The order of the low levels of Be₃¹⁰⁺ (equilateral triangle, R = 0.8 bohr)

Two electrons move in the continuum around fixed nuclei: Be(1), Be(2) and Be(3) form an equilateral triangle of side R, where R = 0.8. In atomic units Ĥ = h₁ + h₂ + 1/r₁₂, with h = −∇²/2 − 4/r_Be(1) − 4/r_Be(2) − 4/r_Be(3). Energies omit the nuclear repulsion, 3·16/0.8 = 60. The point group is D3h, with Be(1) at (0.46, 0, 0), Be(2) at (−0.23, 0.40, 0) and Be(3) at (−0.23, −0.40, 0). Levels are numbered 1¹A₁′, 2¹A₁′, … in each sector. How much of their order can be proved?

Bounds are rounded outwards (lower ones down, upper ones up). Gaps come from the printed numbers.

The states of h below −6.4 are counted by the eigenvalues above 1 of its Birman–Schwinger kernel. Expanding that in 1518 Sturmians, with a bound on the rest, shows that eigenvalue number 13 is at most 0.933, so there are only 12: 3×a₁′ + 3×e′ + a₂″ + e″. Gaussian orbitals |i⟩ approximate those, and a₂″ + 2×a₁′ + 2×e′ + e″ more allow for correlation. Bounds on their residuals prove h ≥ Σ eᵢ|i⟩⟨i| − 6.4(1 − P), where P projects on all 21. These are the main ones used below, with their radius about the centre of charge and their e:

orbital | √⟨r²⟩ | e
1a₁′ | 0.503 | −20.310
1e′ | 0.606 | −16.159
1a₂″ | 0.770 | −10.797
2a₁′ | 1.06 | −8.809
2e′ | 0.93 | −8.533

Without repulsion a configuration has its bare energy, the sum of its e. A state with an electron outside P is only known to lie above −20.310 − 6.4 = −26.710, a ceiling on every bound from these orbitals. Bazley's projection restores part of the repulsion: by Cauchy–Schwarz, 1/r₁₂ is at least the operator that is (Q r₁₂ Q)⁻¹ on a set Q of configurations and 0 elsewhere, so that replacement lowers every level. Here Q holds all 441 products, and the true Ĥ in the same space gives upper bounds (12 s). Each gap is relative to the level's distance below the one-electron ion at −20.309.

level | leading configuration (uncertified) | its bare energy | lower | upper | gap
1¹A₁′ | (1a₁′)² 99% | −20.310 − 20.310 = −40.620 | −38.820 | −38.730 | 0.49%
1³E′ | 1a₁′ 1e′ over 99% | −20.310 − 16.159 = −36.469 | −35.202 | −35.180 | 0.15%
1¹E′ | 1a₁′ 1e′ 97% | −20.310 − 16.159 = −36.469 | −34.485 | −34.326 | 1.1%
1³A₂′ | (1e′)² over 99% | −16.159 − 16.159 = −32.318 | −31.101 | −31.078 | 0.21%
2¹E′ | (1e′)² 95% | −16.159 − 16.159 = −32.318 | −30.712 | −30.560 | 1.5%
2¹A₁′ | (1e′)² 97% | −16.159 − 16.159 = −32.318 | −30.362 | −30.131 | 2.4%
1³A₂″ | 1a₁′ 1a₂″ over 99% | −20.310 − 10.797 = −31.107 | −29.895 | −29.863 | 0.33%
1¹A₂″ | 1a₁′ 1a₂″ 99% | −20.310 − 10.797 = −31.107 | −29.678 | −29.586 | 0.99%
1³A₁′ | 1a₁′ 2a₁′ 99% | −20.310 − 8.809 = −29.119 | −28.105 | −28.082 | 0.30%
3¹A₁′ | 1a₁′ 2a₁′ 97% | −20.310 − 8.809 = −29.119 | −27.949 | −27.871 | 1.0%
2³E′ | 1a₁′ 2e′ over 99% | −20.310 − 8.533 = −28.843 | −27.749 | −27.686 | 0.85%
3¹E′ | 1a₁′ 2e′ 97% | −20.310 − 8.533 = −28.843 | −27.645 | −27.505 | 1.9%

The same calculation puts every other level at −26.728 or above, so exactly 4·1 + 3·2 + 3·3 + 2·6 = 31 states lie lower, counting each level's spin and spatial degeneracy. The proved order is 1¹A₁′ < 1³E′ < 1¹E′ < 1³A₂′ < 2¹E′ < 2¹A₁′ < 1³A₂″ < 1¹A₂″ < 1³A₁′ < 3¹A₁′ < 2³E′ < 3¹E′.

Separate Temple–Lehmann bounds with correlated Gaussians narrow 1¹A₁′ to [−38.7349818, −38.7349575], 1³E′ to [−35.181876, −35.181751], 1¹E′ to [−34.33672, −34.33658] and 2¹E′ to [−30.57217, −30.57180].

Where one configuration makes up at least half of both a triplet and a singlet of the same symmetry, the best of these enclosures test Hund's rule. The means are those of the pure configuration in each spin:

configuration | levels | ⟨r₁₂⟩ | ⟨1/r₁₂⟩ | singlet − triplet | lower level
1a₁′ 1e′ | 1³E′, 1¹E′ | 0.861, 0.589 | 1.30, 2.31 | [0.845031, 0.845296] | triplet
1a₁′ 1a₂″ | 1³A₂″, 1¹A₂″ | 0.912, 0.802 | 1.27, 1.58 | [0.185, 0.309] | triplet
1a₁′ 2a₁′ | 1³A₁′, 3¹A₁′ | 1.10, 1.07 | 1.07, 1.32 | [0.133, 0.234] | triplet
1a₁′ 2e′ | 2³E′, 3¹E′ | 0.996, 0.972 | 1.18, 1.35 | [0.041, 0.244] | triplet